A triangle in the magnetic field B = 4

The vertices are (0, 0), (4, 0) and (1, 2). Bound the lowest eigenvalue λ₁ of the continuum (−i∇ − A)², with curl A = B and hard walls.

Bounds, including that on |A|, are rounded outwards (lower ones down, upper ones up). Percentages come from the printed bounds.

The flux is 4×4/2π = 2.55 quanta. Take A = B(−0.7y + 0.6, 0.3x − 0.6).

corner | A/B | squared
(0, 0) | (0.6, −0.6) | 0.72
(4, 0) | (0.6, 0.6) | 0.72
(1, 2) | (−0.8, −0.3) | 0.73

So |A| ≤ 0.855B, and by the triangle inequality no √λₙ moves faster than 0.855 per unit of B. If the bound so carried for level n exceeds Ritz value n − 1, Lehmann–Goerisch restores tight lower bounds below n. Each step thus spends at least one level. At B = 0, where Lehmann–Goerisch starts the chain from Liu's bound on a higher level, 6.3436 ≤ λ₁ ≤ 6.3437. Each row carries one bound to the next field, checks it against the Ritz value below it, and encloses λ₁ there.

at the old B | new B | carried bound | Ritz | λ₁
λ₁₈ ≥ 76.14 | 0.28 | (√76.14 − 0.2394)² ≥ 72.01 | λ₁₇ ≤ 71.49 | 6.347 to 6.348
λ₁₇ ≥ 71.16 | 0.48 | (√71.16 − 0.171)² ≥ 68.30 | λ₁₆ ≤ 67.89 | 6.355 to 6.356
λ₁₆ ≥ 67.49 | 0.7 | (√67.49 − 0.1881)² ≥ 64.43 | λ₁₅ ≤ 64.13 | 6.367 to 6.368
λ₁₅ ≥ 63.51 | 0.9 | (√63.51 − 0.171)² ≥ 60.81 | λ₁₄ ≤ 60.58 | 6.383 to 6.384
λ₁₄ ≥ 60.18 | 1.28 | (√60.18 − 0.3249)² ≥ 55.24 | λ₁₃ ≤ 55.00 | 6.424 to 6.425
λ₁₃ ≥ 54.79 | 1.4 | (√54.79 − 0.1026)² ≥ 53.28 | λ₁₂ ≤ 53.00 | 6.440 to 6.441
λ₁₂ ≥ 52.84 | 1.68 | (√52.84 − 0.2394)² ≥ 49.41 | λ₁₁ ≤ 49.11 | 6.483 to 6.484
λ₁₁ ≥ 48.97 | 1.88 | (√48.97 − 0.171)² ≥ 46.60 | λ₁₀ ≤ 46.32 | 6.518 to 6.519
λ₁₀ ≥ 46.23 | 2.32 | (√46.23 − 0.3762)² ≥ 41.25 | λ₉ ≤ 40.95 | 6.609 to 6.610
λ₉ ≥ 40.90 | 2.74 | (√40.90 − 0.3591)² ≥ 36.43 | λ₈ ≤ 36.20 | 6.713 to 6.714
λ₈ ≥ 36.16 | 2.88 | (√36.16 − 0.1197)² ≥ 34.73 | λ₇ ≤ 34.56 | 6.751 to 6.752
λ₇ ≥ 34.53 | 3.42 | (√34.53 − 0.4617)² ≥ 29.31 | λ₆ ≤ 29.14 | 6.916 to 6.917
λ₆ ≥ 29.11 | 3.84 | (√29.11 − 0.3591)² ≥ 25.36 | λ₅ ≤ 25.19 | 7.063 to 7.064
λ₅ ≥ 25.17 | 4 | (√25.17 − 0.1368)² ≥ 23.81 | λ₄ ≤ 21.26 | 7.12336 to 7.12337

After 14 steps with 676 quintic functions (3.2 s), 7.12336 ≤ λ₁ ≤ 7.12337, a width of 0.0013% of the magnetic shift, which is about 7.12337 − 6.3436 = 0.77977. Also 11.82 ≤ λ₂ ≤ 11.83 and 16.82 ≤ λ₃ ≤ 16.83. The Landau bound λ₁ ≥ B reaches 56% of λ₁, and the diamagnetic bound, which is the field-free 6.3436, reaches 89%. Uncertified, the field-free state has the position covariance C ≈ [0.155, −0.0148; −0.0148, 0.0853], so its shift B² det C/tr C ≈ 0.866 in the best linear gauge is 1.11 times the true one.